A one-dimensional cluster A₃B with contact forces

The real line holds three bosons A of mass 1 and one particle B of mass 2. H = Σpᵢ²/2mᵢ + Σgᵢⱼδ(xᵢ − xⱼ) over six pairs (ħ = 1), where g(AA) = −1 and g(AB) = −2. Is A₃B stable, and where is the bottom E of its spectrum?

Decimal bounds, including those on the margin of stability, are rounded outwards (lower ones down, upper ones up). Percentages come from the printed bounds.

A pair of reduced mass μ has the cusp exp(−κ|x|), with κ = −μg: κ(AA) = 1 × 1/2 = 1/2 and κ(AB) = 2 × 2/3 = 4/3. So A₂ is bound at −½ × 1/2 × 1 = −1/4 and AB is bound at −½ × 4/3 × 2 = −4/3.

Hall–Post: the internal kinetic energy is the sum of the pairs' relative ones with weights (mᵢ + mⱼ)/5, and each weight divides that pair's energy. That gives E ≥ −3 × (1/4)/(2/5) − 3 × (4/3)/(3/5) = −205/24 ≥ −8.5417.

Barta: E is at least the least Hψ/ψ of any positive ψ. The product ψ of the six cusps cancels every δ, and decays in each gap at the rate a = Σκ of the pairs spanning it. With vᵢ = −∂ᵢ ln ψ/mᵢ, the two orderings up to reflection have
ordering | a | v | Hψ/ψ = −Σ½mv² | probability
AAAB | 7/3, 11/3, 4 | −7/3, −4/3, −1/3, 2 | −49/18 − 8/9 − 1/18 − 4 = −23/3 | 7/19
AABA | 7/3, 11/3, 7/3 | −7/3, −4/3, 2/3, 7/3 | −49/18 − 8/9 − 4/9 − 49/18 = −61/9 | 12/19
The least value, in AAAB, proves E ≥ −23/3 ≥ −7.6667. The probabilities go as 1/Πa, and averaging gives E ≤ −135/19 ≤ −7.1052.

The v need not be a gradient. Squaring ∂ᵢ + mᵢvᵢ proves E ≥ −max Σ½mv² whenever the separation speeds of two neighbours, before and after their exchange, add up to at least −2g: 2 for AA and 4 for AB. The optimum rounds to this, with v reversed and negated in mirror images.
ordering | v | Σ½mv²
AAAB | −2.28, −1.28, −0.28, 1.91 | 7.1057
AABA | −2.36, −1.36, 0.64, 2.45 | 7.12045
In AABA, for instance, AA has 2 × 1 = 2, AB has 2 + 2 = 4 with ABAA and BA has 1.81 + 2.19 = 4 with AAAB. Hence E ≥ −7.12045.

For an upper bound, let the rate in a gap depend freely on the two groups that it separates: a = 2.4 for A–A₂B, 3.9 for B–A₃ and 3.7 for A₂–AB.
ordering | probability | v | Σ½mv² | contacts Σga
AAAB | 0.3810 | −2.4, −1.3, −0.2, 1.95 | 7.548 | −2.4 − 3.7 − 7.8 = −13.9
AABA | 0.6190 | −2.4, −1.3, 0.65, 2.4 | 7.028 | −2.4 − 7.4 − 4.8 = −14.6
The unrounded entries give E ≤ −7.1077, and sums of 3, 8 and 24 such functions, with identical particles told apart and then symmetrized, give −7.1105, −7.1111 and −7.1112 (0.83 s).

Against E ≤ −7.1112, relative gaps are 20% for Hall–Post, 7.8% for Barta and 0.049% for the unrounded v, whose bound is −7.1147 (8 ms). Uncertified, the optimum's multipliers (and the trial state) give probability 0.610 (0.618) to AABA and 0.390 (0.382) to AAAB, while ⟨δ⟩ is 1.24 (1.25) for AA and 1.75 (1.75) for AB.

The same bound on the fragments gives thresholds of at least −3.6219 for A + A₂B, −19/12 for A₂ + AB and −1 for B + A₃. So A₃B is stable, by at least 3.4893, or about 49% of |E|.